Four protons in the 0g9/2 shell with a schematic force: bounds on the lowest I = 4 level

Four protons occupy one j = 9/2 orbit, a finite basis of 10 states. In MeV,
H = n₂ − n₄ + 3 n₆ + 3 n₈,
where n_J counts the pairs of angular momentum J = 0, 2, …, 8. Bound E, the lowest of the three levels with total spin I = 4.

Bounds are rounded outwards (lower ones down, upper ones up), and the certificate's collected terms down. Gaps and percentages come from the printed numbers.

⟨H⟩ depends only on the mean n_J ≥ 0, so minimizing it under any conditions that every state obeys bounds E from below. There are 4·3/2 = 6 pairs, so E ≥ 6·(−1) = −6. Written as a sum over pairs, I² fixes X = 6 n₂ + 20 n₄ + 42 n₆ + 72 n₈ at I(I + 1) + 4·2·j(j + 1) = 20 + 198 = 218. These sum rules give 1.53, at n₄ = 107/26 and n₈ = 49/26.

The square of the rank-k multipole operator (k = 2, …, 9) can't be negative. Recoupled into pairs, it is G_k = 4 + 2 Σ R_k(J) n_J ≥ 0, with R_k(J) = −10{9/2 9/2 J; 9/2 9/2 k} (a 6j symbol). With v particles unpaired (the seniority), the quasi-spin Casimir gives n₀ = (4 − v)(8 − v)/20. The levels divide into 1 with v = 2 and 2 with v = 4, so n₀ ≤ 3/5.

Of these 9 inequalities the minimum violates one. Each step imposes the violated one that raises the bound most. Bounds come from the unrounded minima.
1. G₄ = 4 + (2574 n₀ + 39 n₂ − 1051 n₄ + 984 n₆ − 1116 n₈)/1287 is −0.995 there. Imposing G₄ ≥ 0 gives E ≥ 2.44, at n₀ ≈ 0.356, n₄ ≈ 3.62 and n₈ ≈ 2.02.
Now all 9 hold. For a certificate, subtract the conditions with rounded multipliers, collect terms, and give all 6 pairs the lowest coefficient:
H ≥ H − 0.907 G₄ − 0.0778 (X − 218)
≥ 13.332 − 1.814 n₀ + 0.505 n₂ − 1.816 n₄ − 0.962 n₆ − 1.816 n₈
≥ 13.332 − 6·1.816 ≥ 2.43. The unrounded certificate, which isn't printed, proves the stronger 2.44.
Leaving out one group at a time, the linear program falls to 1.53 without the even-rank G_k, and can spare seniority or the odd-rank G_k.

Trial states in this sector bound E from above. The one of seniority 2, with n_J ≈ 0.60, 0.68, 1.04, 2.40, 1.28, gives E ≤ 10.68. One of greatest G₂, with n_J ≈ 0, 2.06, 1.00, 0.87, 2.07, gives E ≤ 9.88. The best I = 4 vector in 13 determinants (10 ms), with n_J ≈ 0.21, 0.37, 2.56, 1.38, 1.48, gives E ≤ 6.40. The best vector's excess of 3.97 MeV over 2.43 comes from the certificate's terms (multiplier times value in the unrounded state), led by 0.907·2.10 for G₄ (48%), 0.854·1.38 for n₆ (30%) and 2.321·0.374 for n₂ (22%).

For O of the form a†a†a† (T1) or a†a†a (T2), the three-body terms of O†O + OO† ≥ 0 cancel, which leaves 22 matrix conditions on the n_J, of size ≤ 5. Step 1 violates six, above all T2 at rank 11/2. That one implies 229 n₀ + 122 n₂ − 37 n₄ + 157 n₆ − 31 n₈ ≥ 0, where step 1 has −115, and this cut alone gives 3.66. With all 22, a minimum (uncertified) has n_J ≈ 0.53, 0.004, 3.15, 0.39, 1.92.
conditions | E ≥ | gap | time
sum rules | 1.53 | 96% | <1 ms
linear program | 2.44 | 78% | <1 ms
+ T1 | 2.44 | 78% | 20 ms
+ T2 | 3.80 | 51% | 40 ms
Gaps to the upper bound are shares of the 5.07 MeV of binding below 11.47, the mean energy of all states. So 3.80 ≤ E ≤ 6.40 MeV, with the lower bound from the T2 row, whose own certificate isn't printed.

Nearby spins have these numbers of levels, two lower bounds and upper bound.
I | levels | linear program | + T1, T2 | E ≤
0 | 2 | 0.88 | 2.36 | 2.48
2 | 2 | 1.35 | 2.73 | 6.14
3 | 1 | 2.34 | 5.70 | 8.13
4 | 3 | 2.44 | 3.80 | 6.40
5 | 1 | 3.75 | 6.42 | 9.63
6 | 3 | 4.15 | 5.51 | 6.35
7 | 1 | 5.79 | 7.99 | 11.23
8 | 2 | 6.48 | 8.01 | 9.62
The ground state lies at or below 2.48. Run on all 11 possible spins, listed or not, the linear program leaves I ≤ 4 for it, the least bound among the rest being 3.75 at I = 5. Adding T1 and T2 proves that I = 0, the least bound among the rest being 2.73 at I = 2.